Contact forces on a line: energy bounds for AAABBB with masses 1 : 1

Particles on a continuous line, at zero total momentum, have H = Σpᵢ²/2mᵢ − Σgᵢⱼ δ(xᵢ − xⱼ), with ħ = 1, masses m_A = 1 and m_B = 1, and couplings g_AA = 1, g_AB = 1 and g_BB = 0. Like particles are bosons. Bound the bottom E of the spectrum of AAABBB, and test its stability.

Bounds given as decimals are rounded outwards (lower ones down, upper ones up), and decimal values of ε down. Percentages come from the printed numbers.

Pairs. If the kinetic energy is shared out as Σaᵢⱼpᵢⱼ², with pᵢⱼ conjugate to xᵢ − xⱼ, each attractive pair contributes at least −g²/4a. With μ the reduced mass, the naive a = 1/(10μ) drops the pairs' overall motion, and Hall and Post's a = (mᵢ + mⱼ)/(2μΣm) does not. Their optimized version also mixes spectators' momenta into each pᵢⱼ (particles are numbered alphabetically). Percentages are gaps to the best upper bound, relative to its size.
The attractive pairs AA and AB get a = (1/5, 1/5) and E ≥ 3 × (−5/4) + 9 × (−5/4) = −15 (153%), or a = (1/3, 1/3) and E ≥ 3 × (−3/4) + 9 × (−3/4) = −9 (52%). With p₁₂ = (p₁ − p₂)/2 and p₁₄ = (p₁ − p₄)/2 + (3/38)(p₂ + p₃) + (5/38)(p₅ + p₆), the shares can be a = (0.37139, 0.41637), rounded down, and E ≥ −7.424 (25%).

Orderings. Cut space into the orderings of the particles, and split each contact's g into shares y and y′ for the two orderings that meet there. In one ordering, give the particles numbers u that step up by y from left to right. Completing the squares |∂ᵢΨ + 2mᵢuᵢΨ|², with Σmu shifted to 0, absorbs those shares and leaves the energy ε = −2[Σmu² − (Σmu)²/Σm], so E ≥ min ε. One choice is y = g/2. Another is Barta's, 2mᵢuᵢ = −∂ᵢ ln ψ for ψ = exp(−Σκᵢⱼ|xᵢ − xⱼ|) with κ = μg, and then ε is ψ's local energy. Mirror images are counted together.
Here κ = 1/2 (AA), 1/2 (AB) and 0 (BB).
ordering | ε for y = g/2 | 2mu from ψ | its ε
AAABBB | −4 | −5/2, −3/2, −1/2, 3/2, 3/2, 3/2 | −31/4
AABABB | −20/3 | −5/2, −3/2, 1/2, 1/2, 3/2, 3/2 | −27/4
AABBAB | −5 | −5/2, −3/2, 1/2, 1/2, 3/2, 3/2 | −27/4
AABBBA | −8/3 | −5/2, −3/2, 1/2, 1/2, 1/2, 5/2 | −31/4
ABAABB | −20/3 | −5/2, −1/2, −1/2, 1/2, 3/2, 3/2 | −23/4
ABABAB | −35/4 | −5/2, −1/2, −1/2, 1/2, 3/2, 3/2 | −23/4
ABABBA | −65/12 | −5/2, −1/2, −1/2, 1/2, 1/2, 5/2 | −27/4
ABBAAB | −65/12 | −5/2, −1/2, −1/2, 1/2, 3/2, 3/2 | −23/4
BAAABB | −20/3 | −3/2, −3/2, −1/2, 1/2, 3/2, 3/2 | −19/4
BAABAB | −35/4 | −3/2, −3/2, −1/2, 1/2, 3/2, 3/2 | −19/4
Halving is limited by ABABAB, where u = (0, 1/2, 1, 3/2, 2, 5/2) and E ≥ −2[55/4 − (15/2)²/6] = −35/4 (48%). Barta's choice is limited by AAABBB, and gives E ≥ −31/4 (31%).

Best shares. Maximizing min ε, with y + y′ ≥ g at each contact, is a convex problem, whose solution is rounded here. The last column compares its multipliers with the orderings' probabilities in the best one-term trial state, each rounded so that they add up to 1.
ordering | y | ε | probability
AAABBB | 0.5, 0.5, 0.786, 0, 0 | −5.962 | 0.088 / 0.074
AABABB | 0.5, 0.746, 0.214, 0.443, 0 | −5.965 | 0.096 / 0.086
AABBAB | 0.5, 0.796, 0, 0.557, 0.133 | −5.962 | 0.093 / 0.086
AABBBA | 0.5, 0.844, 0, 0, 0.867 | −5.960 | 0.071 / 0.061
ABAABB | 0.727, 0.254, 0.5, 0.49, 0 | −5.958 | 0.107 / 0.106
ABABAB | 0.763, 0.204, 0.432, 0.51, 0.16 | −5.963 | 0.104 / 0.106
ABABBA | 0.799, 0.156, 0.5, 0, 0.84 | −5.961 | 0.081 / 0.075
ABBAAB | 0.803, 0, 0.568, 0.5, 0.201 | −5.965 | 0.103 / 0.106
BAAABB | 0.273, 0.5, 0.5, 0.541, 0 | −5.959 | 0.129 / 0.150
BAABAB | 0.237, 0.5, 0.5, 0.459, 0.197 | −5.966 | 0.128 / 0.150
So E ≥ −5.966, and with six decimals in y, E ≥ −5.962 (0.71%, 0.1 s).

Upper bounds. The state exp(−Σ c × gap between neighbours) is continuous if each rate c depends only on the two groups that the gap separates, and an ordering then has weight Π1/c, as does its mirror image.
Barta's ψ has c = 5/2 (A|AABBB), 3/2 (B|AAABB), 4 (AA|ABBB), 3 (AB|AABB), 3 (BB|AAAB), 9/2 (AAA|BBB) and 7/2 (AAB|ABB), and the weighted mean of its ε gives E ≤ −5.838. Rates (2.4, 1.7, 3.8, 3.1, 3.1, 4.2, 3.6) give −5.907, and a sum of six such terms gives −5.920 (5.5 s).

Result. The same method bounds the fragments, whose energies are the break-up thresholds. For the whole cluster, −5.962 ≤ E ≤ −5.920. The thresholds obey E(AAABB) ≥ −4.169, E(AABBB) ≥ −2.763, E(AAAB) + E(BB) ≥ −2.500 and E(AABB) + E(AB) ≥ −2.098, and the rest are no lower than the last, so AAABBB is stable by at least 1.7.